Zero-point energy of BrO₂ with the exact kinetic energy

In BrO₂, let ρ₁ and ρ₂ be the vectors from the central Br to the two O atoms, in units of 1.651 Å, and θ the angle between them. Put uᵢ = 1/|ρᵢ|, zᵢ = 1 − uᵢ and d = cos θ + 0.402. With the commonest isotopes and the centre of mass removed, in cm⁻¹,

H = −0.3867(∇₁² + ∇₂²) − (0.2799∇₁ + 0.2799∇₂)² + V₁ + V₂ + 0.3867(u₁² + u₂²)(43300d² − 13900d³) + W,
Vᵢ = 393000zᵢ² − 643000zᵢ³ + 50000000zᵢ⁶,
W = 13000z₁z₂ + 2300(z₁u₁d + z₂u₂d).

The potential was fitted to B3LYP/def2-TZVPP gradients near equilibrium, except for the sixth powers, which were added to keep each Vᵢ above most of its quadratic term. The rounded numbers define H. Bound the lowest of its levels E₀ ≤ E₁ ≤ … with zero angular momentum and no exchange symmetry imposed. All claims are about this model, not about experiment.

Bounds, including any figure marked "at least", are rounded outwards (lower ones down, upper ones up), and the coefficients of inequalities in the safe direction. Gaps and percentages come from the printed bounds.

Three steps lead to a solvable operator below H. The term with the sum of gradients is the central Br atom's kinetic energy, which is nonnegative and is dropped. By Sturm's theorem Vᵢ ≥ 321000zᵢ². And completing squares, 13000z₁z₂ ≥ −6500(z₁² + z₂²) and 2300zᵢuᵢd ≥ −2280zᵢ² − 1500·0.3867uᵢ²d².

At zero angular momentum ψ depends only on the lengths ρᵢ and on c = cos θ, and on ρ₁ρ₂ψ each −∇ᵢ² acts as −∂²/∂ρᵢ² + uᵢ²L², with L² = −∂_c(1 − c²)∂_c. What is left therefore separates, since both bonds see the same angular operator L² + 41800d² − 13900d³. Its lowest levels λ are at least 186.27, 559.14 and 930.47, as found in Legendre polynomials with the potential among high degrees replaced by its minimum.

Each bond is then a Kratzer problem k(−∂²/∂ρ² + λu²) + Dz², with levels D(1 − g/n²) for g = D/k and n = v + ½ + √(g + λ + ¼), v = 0, 1, …. For Br–O, k = 0.3867 and D = 321000 − 6500 − 2280 = 312220, so g ≈ 807396 and the lowest has n − √g ≈ 0.603783 and an energy of at least 419.17. Adding the two bonds' energies at the same λ, for quanta (v₁, v₂, angular), gives E₀ ≥ 838.34 from (0, 0, 0), E₁ ≥ 1125.96 from (0, 0, 1), E₂ ≥ 1412.14 from (0, 0, 2) and E₃ ≥ 1530.72 from (0, 1, 0) (200 ms).

That bound on E₀ is 177.5 under the best upper bound below, or 17% of E₀. In the best trial state below (uncertified), the central atom's kinetic energy accounts for 86.4 of it, the lowered stretching curves for 74.8 and the cross terms for 12.5; the other 3.8 is gained by relaxing the state.

Now take ρ₁^920.4 exp(−919ρ₁) ρ₂^920.4 exp(−919ρ₂) (1 − cos θ)^118(1 + cos θ)^50 times a polynomial in ρ₁, ρ₂ and cos θ. All integrals are rational multiples of its norm (4.0 s). The Ritz energy ε is an upper bound, and with E₁ ≥ 1125.96 and the variance σ², Temple's lower bound is ε − σ²/(1125.96 − ε), provided that the denominator is positive.

degree | functions | ε | σ² | Temple's bound | gap/E₀
0 | 1 | 1019 | 3464 | 985 | 3.3%
2 | 10 | 1016.2 | 892.2 | 1008.0 | 0.81%
4 | 35 | 1015.80 | 11.15 | 1015.69 | 0.011%
6 | 84 | 1015.7927 | 0.1666 | 1015.7911 | 0.00016%
8 | 165 | 1015.79259 | 0.005457 | 1015.79253 | 5.9×10⁻⁶%
10 | 286 | 1015.79259 | 0.0003432 | 1015.79257 | 2.0×10⁻⁶%

So 1015.79257 ≤ E₀ ≤ 1015.79259 for BrO₂. The harmonic frequencies of this H are 876.16, 835.12 and 328.82, and half their sum, 1020.05, is too high by at least 4.2. The best state has ⟨zᵢ⟩ = 0.00259 and ⟨d⟩ = 0.00012, uncertified.

Gaps and ratios use the printed bounds unless stated. Intermediate decimals and uncertified values are each rounded from full precision. The final lower bound is the row of degree 10.